Certifying the spin gap of a C₈H₈ non-Kekulé diradical with one square in the Pariser–Parr–Pople model

The molecule is C₈H₈, with the SMILES [CH2]C([CH2])=CC1=CC=C1. Its eight carbons, numbered in that order, have one π orbital each, and the eight bonds are 1–2–3, 4–5–6–7–8, 2–4 and 5–8. The Hamiltonian is H = −t Σ hᵢⱼ + U Σ nᵢ↑nᵢ↓ + Σ Vᵢⱼ(nᵢ − 1)(nⱼ − 1), where hᵢⱼ = Σσ (c†ᵢσ cⱼσ + h.c.) hops along a bond. Here t = 2.4 eV and U = 11.26 eV. The geometry is idealized as flat, with bonds of 1.4 Å, regular rings, radial bonds from the rings and 120° angles in the chains; 1–2–4–5 and 2–4–5–8 are trans. The last sum has each pair of atoms once. At r Å apart, Vᵢⱼ is Ohno's form U/√(1 + (Ur/14.4)²) rounded to 0.01 eV, which at the shortest distances gives 7.59 eV at 1.40 Å, 6.11 eV at 1.98 Å and 5.25 eV at 2.425 Å.

For eight π electrons in this finite lattice model, E(S) is the lowest energy with total spin S. Which spin lies lowest, and by how much?

Bounds are rounded outwards (lower ones down, upper ones up). Gaps and ratios come from the rounded numbers.

The Hückel levels are ±5.314, ±4.020, ±1.294 and 0 (twice) eV, so eight free electrons leave an open shell, with two in the two orbitals at 0 eV. That level is spanned by |1⟩ − |3⟩ and |6⟩ − |8⟩, which share no atom. Atoms 1, 3, 4, 6 and 8 form one sublattice, against three in the other, so Ovchinnikov's rule suggests S = 1. The table has the first four of the five possible spins.

S | multiplets | free electrons | E(S) ≤ (numerical eigenvector)
0 | 1,764 | −21.26 | −15.102
1 | 2,352 | −21.26 | −15.161
2 | 720 | −18.67 | −13.398
3 | 63 | −10.63 | −7.461

The trial states suggest Δ = E(0) − E(1) ≈ 0.059 eV, but a positive lower bound on Δ needs a lower bound on E(0) above −15.161 eV. We minimize ⟨H⟩ over moments for which ⟨A†B⟩ is a positive semidefinite matrix, and verify the dual solution in interval arithmetic. The sector enters as ⟨A†Z⟩ = 0 for Z = Σnᵢ − 8 and the total Sᶻ − S and S⁺, which annihilate a multiplet's top state. Moments are averaged over particle–hole conjugation. Rung 0 draws A and B from 1, cᵢσ, nᵢ, nᵢ↑nᵢ↓, cᵢ↑cᵢ↓ and the spins Sᵢ, and each later rung adds a family, all together with adjoints, spin-rotated images and i ↔ j.

rung | added | moments | seconds | E(0) ≥ | E(1) ≥ | Δ ≥ | Δ ≤
0 | – | 135 and 240 | 0.1 | −21.258 | −21.258 | −6.097 | 6.156
1 | nᵢ↓cᵢ↑ on the 8 atoms | 176 and 324 | 0.2 | −17.992 | −17.639 | −2.831 | 2.537
2 | c†c and cc on all 28 pairs (the D, Q and G conditions) | 710 and 1794 | 10 | −15.312 | −15.264 | −0.151 | 0.162
3 | Sᶻᵢcⱼ↑ + S⁻ᵢcⱼ↓ on the 8 bonds | 814 and 1992 | 12 | −15.290 | −15.261 | −0.129 | 0.159
4 | nᵢcⱼ↑ on the 8 bonds | 990 and 2352 | 15 | −15.243 | −15.246 | −0.082 | 0.144
5 | c†ⱼ↓cᵢ↑cᵢ↓ on the 8 bonds | 1238 and 2854 | 20 | −15.231 | −15.241 | −0.070 | 0.139
6 | Sᶻᵢcₖ↑ + S⁻ᵢcₖ↓ on the 8 pairs i, k two bonds apart | 1531 and 3544 | 34 | −15.205 | −15.228 | −0.044 | 0.126

No rung proves Δ > 0: the last leaves 0.103 eV between the bounds on E(0), which is 1.7 times the expected gap. Here the sectors are small enough for verified Cholesky factorizations of H − E. With the numerical eigenvectors they give −15.1025 ≤ E(0) ≤ −15.1024 eV and −15.1614 ≤ E(1) ≤ −15.1613 eV, so 0.0588 ≤ Δ ≤ 0.0590 eV. They also give E(S) ≥ −13.3983 eV for every remaining spin, so the ground state is a triplet, as the sublattice count suggested. The differences of each rung's two lower bounds, −0.353, −0.048, −0.029, 0.003, 0.010 and 0.023 eV from rung 1 on, are only estimates, and rungs 1, 2 and 3 have the sign opposite to the trial states'.

Fixing Sᶻ = 0 alone could never prove this order, since the triplet has such a component too. At rung 3 the bound with no condition on the spin is −15.387 eV, against −15.290 eV for S = 0.

Some uncertified moments at rung 6, beside the trial states', are:

moment | S = 0, optimum | S = 0, trial | S = 1, optimum | S = 1, trial
⟨Sᶻ₁⟩ | 0.000 | 0.000 | 0.304 | 0.303
⟨Sᶻ₂⟩ | 0.000 | 0.000 | −0.073 | −0.073
⟨Sᶻ₃⟩ | 0.000 | 0.000 | 0.293 | 0.293
⟨Sᶻ₄⟩ | 0.000 | 0.000 | 0.073 | 0.072
⟨Sᶻ₅⟩ | 0.000 | 0.000 | −0.064 | −0.063
⟨Sᶻ₆⟩ | 0.000 | 0.000 | 0.280 | 0.281
⟨Sᶻ₇⟩ | 0.000 | 0.000 | −0.094 | −0.095
⟨Sᶻ₈⟩ | 0.000 | 0.000 | 0.281 | 0.281
⟨h₁₂⟩ | 1.205 | 1.215 | 1.195 | 1.204
⟨h₂₃⟩ | 1.234 | 1.244 | 1.221 | 1.230
⟨h₂₄⟩ | 0.724 | 0.694 | 0.758 | 0.737
⟨h₄₅⟩ | 1.503 | 1.532 | 1.478 | 1.496
⟨h₅₆⟩ | 0.675 | 0.655 | 0.686 | 0.676
⟨h₅₈⟩ | 0.672 | 0.654 | 0.683 | 0.671
⟨h₆₇⟩ | 1.150 | 1.174 | 1.137 | 1.149
⟨h₇₈⟩ | 1.149 | 1.172 | 1.139 | 1.152
electrons per orbital at −4.020 | 1.936 | 1.934 | 1.940 | 1.940
electrons per orbital at −1.294 | 1.837 | 1.855 | 1.811 | 1.818
electrons per orbital at 0.000 | 1.000 | 1.000 | 1.000 | 1.000
electrons per orbital at 1.294 | 0.163 | 0.145 | 0.189 | 0.182

For the plain Hubbard model on the same graph, in units of t, the first rungs give these lower bounds on Δ.

model | E(1) ≤ | E(0) ≤ | difference | rung 1 | rung 2 | rung 3 | rung 4
Hubbard, U = 1t | −7.260 | −7.255 | 0.005 | −0.273 | −0.028 | −0.018 | −0.012
Hubbard, U = 2t | −5.965 | −5.941 | 0.024 | −0.543 | −0.101 | −0.058 | −0.043
Hubbard, U = 4t | −4.179 | −4.095 | 0.084 | −0.855 | −0.245 | −0.101 | −0.076